A lower bound worked in full for H₂SiPH₂, (3e, 3o)

The model geometry is Cs, with these bond lengths in Å: Si–P 2.26; Si–H1, Si–H2 1.50; P–H3, P–H4 1.42. Angles: H1–Si–P 108°, H3–P–Si 96°. Dihedrals: H1–Si–P–H3 169°, H2–Si–P–H3 −74°. H is the Coulomb Hamiltonian of 3 electrons in the 3 natural orbitals of a ²A′ CASSCF/def2-SVP solution, with 15 inner orbitals (11 a′, 4 a″) kept full.

Orbitals (Cs labels; main atomic weights):
1 (a′): σ(Si–P); P 3p 59%, P 3s 18%
2 (a′): on Si; Si 3p 72%, Si 3s 17%
3 (a′): σ*(Si–P); P 3p 36%, Si 3p 22%, non-valence 30%

With E_pq = Σ_σ a†_pσ a_qσ, and leaving out the constant energy of the nuclei and inner orbitals, H = Σ h_pq E_pq + ½ Σ (pq|rs)(E_pq E_rs − δ_qr E_ps). The integrals below, rounded to whole millihartrees (mEh), define this finite model, whose lower bounds say nothing about the continuum. Those not related to them by permutation symmetry are zero.
h₁₁ = −1034, h₂₂ = −770, h₃₃ = −576, h₁₂ = 1, h₁₃ = 1, h₂₃ = 49
(11|11) = 395, (22|22) = 388, (33|33) = 409, (11|22) = 235, (11|33) = 389, (22|33) = 245
(12|12) = 33, (13|13) = 86, (23|23) = 27
(11|12) = 41, (11|13) = −40, (11|23) = −43, (12|13) = −33, (12|22) = −48, (12|23) = −18, (12|33) = 39, (13|22) = 30, (13|23) = 24, (13|33) = −44, (22|23) = 35, (23|33) = −41

Enclose its lowest doublet energy E by a trial state and a certificate short enough to check.

Energy bounds are rounded outwards (lower ones down, upper ones up), and floors on eigenvalues and the certificate's constant are rounded down. Gaps come from the printed energies.

The determinant Φ with occupations |210⟩ has E₀ = 2h₁₁ + h₂₂ + (11|11) + 2(11|22) − (12|12) = −2006. These orthogonal functions have its spin:
E₃₁²Φ/2, with coupling to Φ (13|13) = 86, lies −2h₁₁ + 2h₃₃ − (11|11) + (33|33) − 2(11|22) + 2(22|33) + (12|12) − (23|23) = 956 above it
E₂₁E₃₁Φ, with coupling to Φ (12|13) = −33, lies −2h₁₁ + h₂₂ + h₃₃ − (11|11) + (22|22) − 2(11|22) + 2(22|33) + (12|12) − (23|23) = 741 above it
E₃₁E₃₂Φ, with coupling to Φ (13|23) = 24
E₂₁E₃₂Φ, with squared norm 2 and coupling to Φ −h₁₃ − (11|13) + 2(12|23) − (13|22) = −27
On Φ and these, H − E₀ has the lower triangle [0; 86, 956; −33, 43, 741; 24, −55, 18, 921; −27, 31, 40, −68, 943]. The coefficients 1, −0.09, 0.05, −0.03, 0.03 give E ≤ −2006 − 11.2293/1.0133 ≤ −2017.08. Full CI, which is numerically exact, gives E ≤ −2017.391, so the correlation energy E₀ − E is 11.391 mEh.

On 3 electrons, H is a sum over pairs of K = (h + h′)/2 + v, where h and h′ act on the pair's two electrons and v is their repulsion. A doublet has on average 1.5 singlet and 1.5 triplet pairs. Each costs at least K's lowest eigenvalue for its spin (the D condition). The normalized pair 11 has 2×(−1034)/2 + 395 = −639.0, and 12 has (−1034 − 770)/2 + 235 ± 33. Here are K's blocks, as rounded lower triangles, each with a floor on its eigenvalues that was proved by exact elimination.
Singlet 11, 12, 13, 22, 23, 33: [−639.0; 58.7, −634.0; −55.9, −51.5, −330.0; 33.0, −67.2, −25.5, −382.0; −46.7, 12.5, 63.5, 84.1, −401.0; 86.0, 33.9, −61.5, 27.0, −23.3, −167.0] ≥ −723.7
Triplet 12, 13, 23: [−700.0; 14.5, −502.0; −48.5, 15.5, −455.0] ≥ −710.7
So E ≥ −1.5×723.7 − 1.5×710.7 = −2151.6, a gap of 1178% of the correlation energy.

Holes give the Q condition. The full shell has the Fock elements F₁₁ = −1034 + 395 + 2×235 − 33 + 2×389 − 86 = 490, F₂₂ = −770 + 388 + 2×235 − 33 + 2×245 − 27 = 518, F₃₃ = −576 + 409 + 2×389 − 86 + 2×245 − 27 = 988, F₁₂ = 48, F₁₃ = −5 and F₂₃ = −10, and the energy tr(h + F) = −384. Its 3 holes have −F for h and the same repulsion, and form 1.5 singlet and 1.5 triplet pairs.
Singlet 11, 12, 13, 22, 23, 33: [−95.0; 24.0, −236.0; −53.0, −71.0, −264.0; 33.0, −101.8, −25.5, −130.0; −46.7, 14.5, 39.0, 56.6, −481.0; 86.0, 33.9, −58.7, 27.0, −50.9, −579.0] ≥ −618.6
Triplet 12, 13, 23: [−302.0; −5.0, −436.0; −50.5, −9.0, −535.0] ≥ −546.4
So E ≥ −384 − 1.5×618.6 − 1.5×546.4 = −2131.5, a gap of 1002%.

Subtracting squares first does better. Let γ_pq = ⟨E_pq⟩ and Γ_pq,rs = Σ_στ ⟨a†_pσ a†_qτ a_sτ a_rσ⟩ = Γ_qp,sr = Γ_rs,pq in a real state, so that ⟨H⟩ = Σ h_pq γ_pq + ½ Σ (pr|qs) Γ_pq,rs. ‖B‖² is ⟨B†B⟩ summed over any spin components, P†_pq = a†_p↑a†_q↓ + a†_q↑a†_p↓ (one term if p = q), and σ_pq = a†_p σ a_q with Pauli's matrices.
s₁ = ‖P†₁₁ + 0.32P†₁₂ + 0.11P†₃₃ − 0.07P†₂₃‖² = 1.2267 − 1.1024γ₁₁ − 0.1073γ₂₂ − 0.017γ₃₃ − 0.64γ₁₂ + 0.0448γ₁₃ + 0.0154γ₂₃ + 0.5Γ₁₁,₁₁ + 0.1024Γ₁₂,₁₂ + 0.1024Γ₁₂,₂₁ + 0.0049Γ₂₃,₂₃ + 0.0049Γ₂₃,₃₂ + 0.00605Γ₃₃,₃₃ + 0.64Γ₁₁,₁₂ − 0.14Γ₁₁,₂₃ + 0.11Γ₁₁,₃₃ − 0.0448Γ₁₂,₂₃ − 0.0448Γ₁₂,₃₂ + 0.0704Γ₁₂,₃₃ − 0.0154Γ₂₃,₃₃
s₂ = ‖P†₁₃ − 0.81P†₁₂ + 0.1P†₂₃‖² = 3.3322 − 1.6561γ₁₁ − 0.6661γ₂₂ − 1.01γ₃₃ − 0.2γ₁₂ + 0.162γ₁₃ + 1.62γ₂₃ + 0.6561Γ₁₂,₁₂ + 0.6561Γ₁₂,₂₁ + Γ₁₃,₁₃ + Γ₁₃,₃₁ + 0.01Γ₂₃,₂₃ + 0.01Γ₂₃,₃₂ − 1.62Γ₁₂,₁₃ − 0.162Γ₁₂,₂₃ − 1.62Γ₁₂,₃₁ − 0.162Γ₁₂,₃₂ + 0.2Γ₁₃,₂₃ + 0.2Γ₁₃,₃₂
s₃ = ‖P†₁₃ − 0.97P†₂₂ − 0.94P†₁₁ − 0.1P†₃₃‖² = 3.8345 − 1.8836γ₁₁ − 0.9409γ₂₂ − 1.01γ₃₃ + 2.08γ₁₃ + 0.4418Γ₁₁,₁₁ + Γ₁₃,₁₃ + Γ₁₃,₃₁ + 0.47045Γ₂₂,₂₂ + 0.005Γ₃₃,₃₃ − 1.88Γ₁₁,₁₃ + 0.9118Γ₁₁,₂₂ + 0.094Γ₁₁,₃₃ − 1.94Γ₁₃,₂₂ − 0.2Γ₁₃,₃₃ + 0.097Γ₂₂,₃₃
s₄ = ‖P†₂₂ − 0.57P†₁₁ + 0.43P†₁₃ − 0.06P†₃₃‖² = 1.6983 − 0.5098γ₁₁ − γ₂₂ − 0.1885γ₃₃ + 0.5418γ₁₃ + 0.16245Γ₁₁,₁₁ + 0.1849Γ₁₃,₁₃ + 0.1849Γ₁₃,₃₁ + 0.5Γ₂₂,₂₂ + 0.0018Γ₃₃,₃₃ − 0.4902Γ₁₁,₁₃ − 0.57Γ₁₁,₂₂ + 0.0342Γ₁₁,₃₃ + 0.86Γ₁₃,₂₂ − 0.0516Γ₁₃,₃₃ − 0.06Γ₂₂,₃₃
s₅ = ‖σ₁₁ + 0.46σ₁₂‖² = 3γ₁₁ + 0.6348γ₂₂ + 2.76γ₁₂ − 3Γ₁₁,₁₁ − 0.4232Γ₁₂,₁₂ − 0.2116Γ₁₂,₂₁ − 2.76Γ₁₁,₁₂

In ⟨H⟩ − 386.4s₁ − 32.1s₂ − 68.7s₃ − 52s₄ − 29.2s₅, these coefficients change:
constant: −1.2267×386.4 − 3.3322×32.1 − 3.8345×68.7 − 1.6983×52 ≥ −932.71
γ₁₁: −1034 + 1.1024×386.4 + 1.6561×32.1 + 1.8836×68.7 + 0.5098×52 − 3×29.2 ≈ −486.56
γ₂₂: −770 + 0.1073×386.4 + 0.6661×32.1 + 0.9409×68.7 + 52 − 0.6348×29.2 ≈ −609.05
γ₃₃: −576 + 0.017×386.4 + 1.01×32.1 + 1.01×68.7 + 0.1885×52 ≈ −457.82
γ₁₂: 2 + 0.64×386.4 + 0.2×32.1 − 2.76×29.2 ≈ 175.12
γ₁₃: 2 − 0.0448×386.4 − 0.162×32.1 − 2.08×68.7 − 0.5418×52 ≈ −191.58
γ₂₃: 98 − 0.0154×386.4 − 1.62×32.1 ≈ 40.05
Γ₁₁,₁₁: 197.5 − 0.5×386.4 − 0.4418×68.7 − 0.16245×52 + 3×29.2 ≈ 53.1
Γ₁₂,₁₂: 235 − 0.1024×386.4 − 0.6561×32.1 + 0.4232×29.2 ≈ 186.73
Γ₁₂,₂₁: 33 − 0.1024×386.4 − 0.6561×32.1 + 0.2116×29.2 ≈ −21.45
Γ₁₃,₁₃: 389 − 32.1 − 68.7 − 0.1849×52 ≈ 278.59
Γ₁₃,₃₁: 86 − 32.1 − 68.7 − 0.1849×52 ≈ −24.41
Γ₂₂,₂₂: 194 − 0.47045×68.7 − 0.5×52 ≈ 135.68
Γ₂₃,₂₃: 245 − 0.0049×386.4 − 0.01×32.1 ≈ 242.79
Γ₂₃,₃₂: 27 − 0.0049×386.4 − 0.01×32.1 ≈ 24.79
Γ₃₃,₃₃: 204.5 − 0.00605×386.4 − 0.005×68.7 − 0.0018×52 ≈ 201.73
Γ₁₁,₁₂: 82 − 0.64×386.4 + 2.76×29.2 ≈ −84.7
Γ₁₁,₁₃: −80 + 1.88×68.7 + 0.4902×52 ≈ 74.65
Γ₁₁,₂₂: 33 − 0.9118×68.7 + 0.57×52 ≈ 0
Γ₁₁,₂₃: −66 + 0.14×386.4 ≈ −11.9
Γ₁₁,₃₃: 86 − 0.11×386.4 − 0.094×68.7 − 0.0342×52 ≈ 35.26
Γ₁₂,₁₃: −86 + 1.62×32.1 ≈ −34
Γ₁₂,₂₃: −36 + 0.0448×386.4 + 0.162×32.1 ≈ −13.49
Γ₁₂,₃₁: −66 + 1.62×32.1 ≈ −14
Γ₁₂,₃₂: 60 + 0.0448×386.4 + 0.162×32.1 ≈ 82.51
Γ₁₂,₃₃: 48 − 0.0704×386.4 ≈ 20.8
Γ₁₃,₂₂: −36 + 1.94×68.7 − 0.86×52 ≈ 52.56
Γ₁₃,₂₃: 78 − 0.2×32.1 = 71.58
Γ₁₃,₃₂: 48 − 0.2×32.1 = 41.58
Γ₁₃,₃₃: −88 + 0.2×68.7 + 0.0516×52 ≈ −71.58
Γ₂₂,₃₃: 27 − 0.097×68.7 + 0.06×52 ≈ 23.46
Γ₂₃,₃₃: −82 + 0.0154×386.4 ≈ −76.05
Sharing each, unrounded, among its equal moments gives new integrals, and a new K.
Singlet 11, 12, 13, 22, 23, 33: [−380.36; 2.02, −382.53; −14.95, −13.99, −218.02; 0.00, −5.97, 37.16, −337.69; −8.42, −13.38, 100.36, 63.66, −265.87; 35.26, 14.71, −118.35, 23.46, −39.62, −54.37] ≥ −384.39
Triplet 12, 13, 23: [−339.63; 0.01, −169.19; −0.10, 58.78, −315.44] ≥ −339.64
So E ≥ −932.71 − 1.5×384.39 − 1.5×339.64 ≥ −2018.76, a gap of 12%, and with the short trial state −2018.76 ≤ E ≤ −2017.08.

What each square buys, with the weights optimized afresh each time:
square | E ≥ with those up to it | E ≥ with all but it
s₁ | −2100.1 | −2105.9
s₂ | −2066.8 | −2038.0
s₃ | −2029.9 | −2066.8
s₄ | −2027.6 | −2028.5
s₅ | −2018.7 | −2027.6

A semidefinite program over all squares of aa, a†a† and a†a (DQG) certifies −2017.483 (a gap of 0.81%, in 0.01 s). Adding T1 and T2′, the sums of two squares of cubic operators whose three-electron terms cancel, gives −2017.392 (exact but for rounding).